Which solvable potential comes closest to a sum of two powers?

In the continuum in three dimensions, H = −∇² + V(r) (ħ = 1, mass ½), with V(r) = r^(5/2) + 4r. With n radial nodes, bound the levels (n = 0, ℓ = 0), (n = 1, ℓ = 0), (n = 0, ℓ = 2) and (n = 1, ℓ = 1) by pointwise comparison with solvable potentials. Errors, in brackets, are relative to the kinetic energy.

Bounds are rounded outwards (lower ones down, upper ones up). Errors and the gap come from the printed numbers.

Let U be V plus the centrifugal term. If U − W ≥ c everywhere, min–max puts each level above c plus W's level, and U − W ≤ c puts it below. Each c is proved in interval arithmetic, for rounded parameters. Only some of the forms tried are listed. On each side the last is the best, leaving aside any that barely improves on a simpler one. Errors are measured from the middle of the node count's interval.

For n = 0, ℓ = 0, U = r^(5/2) + 4r, and a validated node count gives 6.930 < E < 6.931, with a kinetic energy near 2.74.
- The Coulomb form, W = s(s − 1)/r² − b/r, has the level −b²/(2n + 2s)². With s = 1 and b = 2.81: W = −2.81/r and U − W ≥ 7.222, tightest at r ≈ 0.71. Adding −(2.81/2)² ≈ −1.974 gives E ≥ 5.24 (62%).
- The pseudoharmonic form, W = s(s − 1)/r² + b²r², has the level b(4n + 2s + 1). With s = 0.88 and b = 1.69: W = −0.1056/r² + 2.8561r² and U − W ≥ 1.878, tightest at r ≈ 0.46 and 3.2. Adding 1.69·2.76 ≈ 4.664 gives E ≥ 6.54 (14%).
- The Pöschl–Teller form, W = α²s(s − 1)/sinh²(αr) − α²b(b + 1) sech²(αr), has the level −α²(b − s − 2n)² if b > s + 2n. With α = 0.42, s = 0.96 and b = 11.1: W = −0.00677376/sinh²(0.42r) − 23.692284 sech²(0.42r) and U − W ≥ 24.965, tightest at r ≈ 0.36 and 1.2. Adding −(0.42·10.14)² ≈ −18.137 gives E ≥ 6.82 (4.0%).
- From below, the search found no gain from moving s away from 1 in the Coulomb form.
- The trigonometric Rosen–Morse form, W = s(s − 1)α²/sin²(αr) − bα cot(αr), has the level −b²/(2n + 2s)² + α²(n + s)² inside a wall at π/α. With α = 1.5, s = 1.35 and b = 2.71: W = 1.063125/sin²(1.5r) − 4.065 cot(1.5r) and U − W ≤ 4.309, tightest at r ≈ 0.41 and 1.2. Adding 2.025² − (2.71/2.7)² ≈ 3.093 gives E ≤ 7.41 (18%).
The gap is 22%. This is how far the two best curves lie from U:
r | 0.22 | 0.46 | 0.8 | 1.2 | 1.7
probability inside r | 2% | 15% | 50% | 84% | 98%
Pöschl–Teller, below | 0.220 | 0.027 | 0.072 | 0.001 | 0.399
trigonometric Rosen–Morse, above | 1.663 | 0.024 | 0.180 | 0.001 | 3.210

For n = 1, ℓ = 0, U = r^(5/2) + 4r, and a validated node count gives 13.833 < E < 13.834, with a kinetic energy near 5.95.
- Oscillator, with s = 1 and b = 1.73: W = 2.9929r² and U − W ≥ 0, tightest at r ≈ 0 and 4.0. Adding 1.73·7 ≈ 12.110 gives E ≥ 12.11 (29%).
- Pseudoharmonic, with s = 0.89 and b = 1.69: W = −0.0979/r² + 2.8561r² and U − W ≥ 1.84, tightest at r ≈ 0.45 and 3.2. Adding 1.69·6.78 ≈ 11.458 gives E ≥ 13.29 (9.1%).
- Pöschl–Teller, with α = 0.25, s = 0.96 and b = 29.8: W = −0.0024/sinh²(0.25r) − 57.365 sech²(0.25r) and U − W ≥ 58.71, tightest at r ≈ 0.33 and 1.8. Adding −(0.25·26.84)² ≈ −45.024 gives E ≥ 13.68 (2.6%).
- Trigonometric Rosen–Morse, with α = 1.1, s = 1.63 and b = 5.42: W = 1.242549/sin²(1.1r) − 5.962 cot(1.1r) and U − W ≤ 7.523, tightest at r ≈ 0.41 and 1.9. Adding 2.893² − (5.42/5.26)² ≈ 7.308 gives E ≤ 14.84 (17%).

For n = 0, ℓ = 2, U = r^(5/2) + 4r + 6/r², and a validated node count gives 14.0586 < E < 14.0587, with a kinetic energy near 5.97.
- Pseudoharmonic, with s = 2.88 and b = 1.65: W = 5.4144/r² + 2.7225r² and U − W ≥ 2.8586, tightest at r ≈ 1.1. Adding 1.65·6.76 ≈ 11.1540 gives E ≥ 14.012 (0.78%).
- Pöschl–Teller, with α = 0.12, s = 2.92 and b = 118: W = 0.08073216/sinh²(0.12r) − 202.2048 sech²(0.12r) and U − W ≥ 204.7412, tightest at r ≈ 1.0. Adding −(0.12·115.08)² ≈ −190.7051 gives E ≥ 14.036 (0.38%).
- Trigonometric Rosen–Morse, with α = 0.87, s = 3.73 and b = 10.8: W = 7.70743701/sin²(0.87r) − 9.396 cot(0.87r) and U − W ≤ 5.74, tightest at r ≈ 0.96 and 1.7. Adding 3.2451² − (10.8/7.46)² ≈ 8.435 gives E ≤ 14.18 (2.0%).

For n = 1, ℓ = 1, U = r^(5/2) + 4r + 2/r², and a validated node count gives 17.2918 < E < 17.2919, with a kinetic energy near 7.60.
- Pseudoharmonic, with s = 1.89 and b = 1.67: W = 1.6821/r² + 2.7889r² and U − W ≥ 2.482, tightest at r ≈ 0.77 and 2.7. Adding 1.67·8.78 ≈ 14.663 gives E ≥ 17.14 (2.0%).
- Pöschl–Teller, with α = 0.14, s = 1.94 and b = 88.8: W = 0.03574256/sinh²(0.14r) − 156.295104 sech²(0.14r) and U − W ≥ 158.367, tightest at r ≈ 2.0. Adding −(0.14·84.86)² ≈ −141.1439 gives E ≥ 17.223 (0.91%).
- Trigonometric Rosen–Morse, with α = 0.92, s = 2.7 and b = 9.07: W = 3.884976/sin²(0.92r) − 8.3444 cot(0.92r) and U − W ≤ 7.677, tightest at r ≈ 0.63 and 2.0. Adding 3.404² − (9.07/7.4)² ≈ 10.085 gives E ≤ 17.77 (6.3%).

By these comparisons, the step from (n = 1, ℓ = 0) up to (n = 0, ℓ = 2) is between −0.9 and 0.5, which leaves their order open.